O(6) quantum rotors on the hexagonal close-packed lattice

Each site of the infinite hexagonal close-packed lattice has a unit vector n with 6 components, whose squared angular momentum L² has levels l(l + 4). A site has 6 in-plane bonds and 6 interlayer bonds.
H = ½ Σ L_i² − 4 Σ_in-plane n_i·n_j − 8 Σ_interlayer n_i·n_j.
Bound the ground-state energy per site, e.

Bounds are rounded outwards (lower ones down, upper ones up). Gaps come from the printed bounds.

Write the coupling as −36n·γn, where the matrix γ has 1/18 on in-plane bonds and 1/9 on interlayer bonds. Then −1 ≤ γ ≤ 1, and dropping L² gives e ≥ −36. Next give each bond the share |γ_ij| of its ends' kinetic energy. Its ground state is rotation invariant, and there it is |γ_ij| times the pendulum L² − 72 cos θ, with cos θ = n_i·n_j, which is tridiagonal on the zonal harmonics C_l, since cos θ C_l = ((l + 4)C_(l+1) + l C_(l−1))/(2l + 4). Its off-diagonal entries are negative, so putting any positive numbers in place of the C_l bounds it by the least ratio of a row's value to its C_l. Successive ratios C_l/C_(l−1) = 0.639, 0.538, 0.455, 0.387, 0.334, 0.3, 0.355, 1, 1, … give at least −46.07. The shares add up to ½ per site, so e ≥ −23.035.

Completing a square gives L_i² ≥ div F_i − F_i² for any tangent field F_i. For a matrix B = b(γ), let F_i be the part of (Bn)_i tangent to the sphere, and s = n_i·(Bn)_i. Then L_i² ≥ 5(B_ii − s) + s² − (Bn)_i², and s² − 5s ≥ −25/4. What is left of H is a quadratic form in unit vectors, which its extreme eigenvalue bounds, so
e ≥ (5/2) tr b − 25/8 − ½ max(b² + 72γ),
with the trace taken per site and the maximum over −1 ≤ γ ≤ 1. Closed walks, with steps u = 1/18 and v = 1/9, give tr γ² = 6u² + 6v² = 5/54, tr γ³ = 12u³ + 36uv² = 13/486, tr γ⁴ = 90u⁴ + 360u²v² + 90v⁴ = 55/1944, tr γ⁵ = 360u⁵ + 2520u³v² + 1440uv⁴ = 155/8748 and tr γ⁶ = 2040u⁶ + 18900u⁴v² + 19440u²v⁴ + 1860v⁶ ≈ 0.0149, while tr γ = 0.
b = 6.74 − 5.34γ has tr b = 6.74 and b² + 72γ = 45.4276 + 0.0168γ + 28.5156γ² ≤ 73.96, so e ≥ −23.255.
b = 8.47 − 4.7γ − 3.47γ² has tr b ≈ 8.14870 and b² + 72γ = 71.7409 − 7.618γ − 36.6918γ² + 32.618γ³ + 12.0409γ⁴ ≤ 72.107, so e ≥ −18.807.
b = 8.49 − 4.3γ − 2.37γ² − 1.57γ³ has tr b ≈ 8.22856 and b² + 72γ = 72.0801 − 1.014γ − 21.7526γ² − 6.2766γ³ + 19.1189γ⁴ + 7.4418γ⁵ + 2.4649γ⁶ ≤ 72.093, so e ≥ −18.601.
The spherical model's b = √(72 − 72γ) has tr b ≥ 8.3501 by Gauss quadrature, so e ≥ −18.250, which is the spin-wave energy less 25/8.

From above, independent rotors with |ψ|² = exp(κ cos θ) have ⟨cos θ⟩ = m(κ) = I₃(κ)/I₂(κ) and energy (5/8)κm − 36m². At κ = 15, m = 0.84224 and e ≤ −17.641. If |ψ|² is the distribution of the directions of correlated Gaussian vectors, the bound is only −15.666.

The table collects the lower bounds, by the degree of b. Gaps to −17.641 are relative to the best trial state's |e|, 17.641.
method | e ≥ | gap | seconds
single bonds | −23.035 | 31% | –
degree 1 | −23.255 | 32% | 0.005
degree 2 | −18.807 | 6.6% | 0.01
degree 3 | −18.601 | 5.4% | 0.01
degree 5 | −18.322 | 3.9% | 0.03
degree 8 | −18.262 | 3.5% | 0.1
square root | −18.250 | 3.5% | 0.2
So −18.250 ≤ e ≤ −17.641. Second-order perturbation theory gives −(3 × 16 + 3 × 64)/30 ≈ −8.000, above a trial state. Spin waves give −36 + 5/2 × 8.350 ≈ −15.13, above a trial state.

With the coupling scaled, and the better lower bound's gap relative to the size of the upper bound:
factor | e ≥ (bonds) | e ≥ (square root) | e ≤ | state | gap
1/8 | −1.130 | −0.245 | −0.133 | Gaussian | 84%
1/4 | −3.48 | −1.69 | −1.32 | product | 28%
1/2 | −9.41 | −6.37 | −5.88 | product | 8.3%
2 | −52.87 | −45.61 | −44.84 | product | 1.7%
4 | −116.13 | −105.38 | −104.40 | product | 0.94%
16 | −518.67 | −495.63 | −493.96 | product | 0.34%